A strict-correlation bound on the ground state of three electrons hopping on 10 sites of a triangular lattice

A finite lattice model has three spin-polarized electrons, at most one per site. Along two unit vectors at 60°, the sites are A (4,0), B (5,0), C (3,1), D (4,1), E (1,2), F (2,2), G (3,2), H (4,2), J (1,3), K (0,4):

      A B
     C D
  E F G H
   J
  K

The Coulomb pair energy 100/r is rounded to w = 100, 58, 50, 38, 33, 29, 28, 25, 22 at squared distances r² = 1, 3, 4, 7, 9, 12, 13, 16, 21. With n_i counting the particles on site i, the Hamiltonian is Ĥ = T + W, where W is the total repulsion and T hops with amplitude −t = −15 along the bonds AB, AC, AD, BD, CD, CF, CG, DG, DH, EF, EJ, FG, FJ, GH, JK. E₀ is its lowest eigenvalue.

Bounds are rounded outwards (lower ones down, upper ones up). Gaps come from the printed numbers.

The pair energies are
    B   C   D  E   F   G   H   J   K
A 100 100 100 38  50  58  50  33  25
B      58 100 29  38  50  58  28  22
C         100 58 100 100  58  50  33
D             38  58 100 100  38  28
E                100  50  33 100  58
F                    100  50 100  50
G                        100  58  38
H                             38  29
J                                100

Upper bounds. Without hopping, the best configuration (list of occupied sites) is AHK, with repulsion 50 + 25 + 29 = 104, so E₀ ≤ 104. A trial vector from diagonalizing 120 states gives E₀ ≤ 43.18, with ⟨n⟩ = A 0.32, B 0.55, C 0.14, D 0.16, E 0.13, F 0.21, G 0.31, H 0.24, J 0.23, K 0.70 (rounding makes them total 2.99). Gaps are relative to the 60.82 that hopping gains.

Lower bounds. For any potential u, Ĥ = (T + Σ u_i n_i) + (W − Σ u_i n_i). The first part describes free fermions, and is at least the sum of its lowest filled levels, which are rounded down here. The second is classical, and is at least its minimum over the 120 configurations.
1. Take u = 0. The filled levels sum to −52.78 − 32.59 − 15.91 = −101.28. The classical minimum is 104, at AHK. So E₀ ≥ 2.72 (gap 67%).
2. Take the mean field of the trial occupations, Σ_{j≠i} w_ij ⟨n_j⟩, rounded and shifted: u = (67, 30, 99, 112, 61, 85, 79, 58, 81, 0). The filled levels sum to −2.96 + 17.91 + 36.80 = 51.75. The classical minimum is 188 − 292 = −104, at CDJ. So E₀ ≥ −52.25 (gap 157%).
3. Maximize over u, which is Kohn–Sham theory with the strictly correlated functional, and round: u = (21, 11, 34, 37, 19, 31, 31, 9, 23, 0). The filled levels sum to −25.45 − 13.22 − 0.69 = −39.36. The classical minimum is 121 − 53 = 68, at AHJ (tied with BCJ, BCK, BEG, BFK, BGK, DEK and DFK). So E₀ ≥ 28.64 (gap 24%).

Before u is rounded, mixtures of the free ground states and of the classical minima share one density, A 0.31, B 0.46, C 0.14, D 0.23, E 0.20, F 0.23, G 0.25, H 0.31, J 0.31, K 0.57 (uncertified; rounding makes them total 3.01). The determinant of the filled levels is itself a trial state, with energy at most 49.2. The gap of 14.54 has two sources: the trial vector lies 3.87 above step 3's sum of levels and 10.67 above its classical minimum. Eight of the vector's likeliest configurations are
configuration | repulsion W | Σu | W − Σu above its minimum | probability
BGK | 50 + 22 + 38 = 110 | 42 | 0 | 0.118
BFK | 38 + 22 + 50 = 110 | 42 | 0 | 0.089
AGK | 58 + 25 + 38 = 121 | 52 | 1 | 0.069
BCK | 58 + 22 + 33 = 113 | 45 | 0 | 0.064
AHK | 50 + 25 + 29 = 104 | 30 | 6 | 0.054
BHK | 58 + 22 + 29 = 109 | 20 | 21 | 0.053
AFK | 50 + 25 + 50 = 125 | 52 | 5 | 0.047
BGJ | 50 + 28 + 58 = 136 | 65 | 3 | 0.043

Changing the hopping, with u optimized anew and each gap relative to that hopping's gain:
t | E₀ ≥, with u = 0 | E₀ ≥, best u | E₀ ≤ | gap
2 | 90.4 | 100.05 | 102.26 | 127%
5 | 70.2 | 86.31 | 93.15 | 63%
15 | 2.7 | 28.64 | 43.18 | 24%
20 | −31.1 | −2.92 | 13.87 | 19%
50 | −233.6 | −199.58 | −178.32 | 7.5%
200 | −1246.4 | −1204.28 | −1184.32 | 1.5%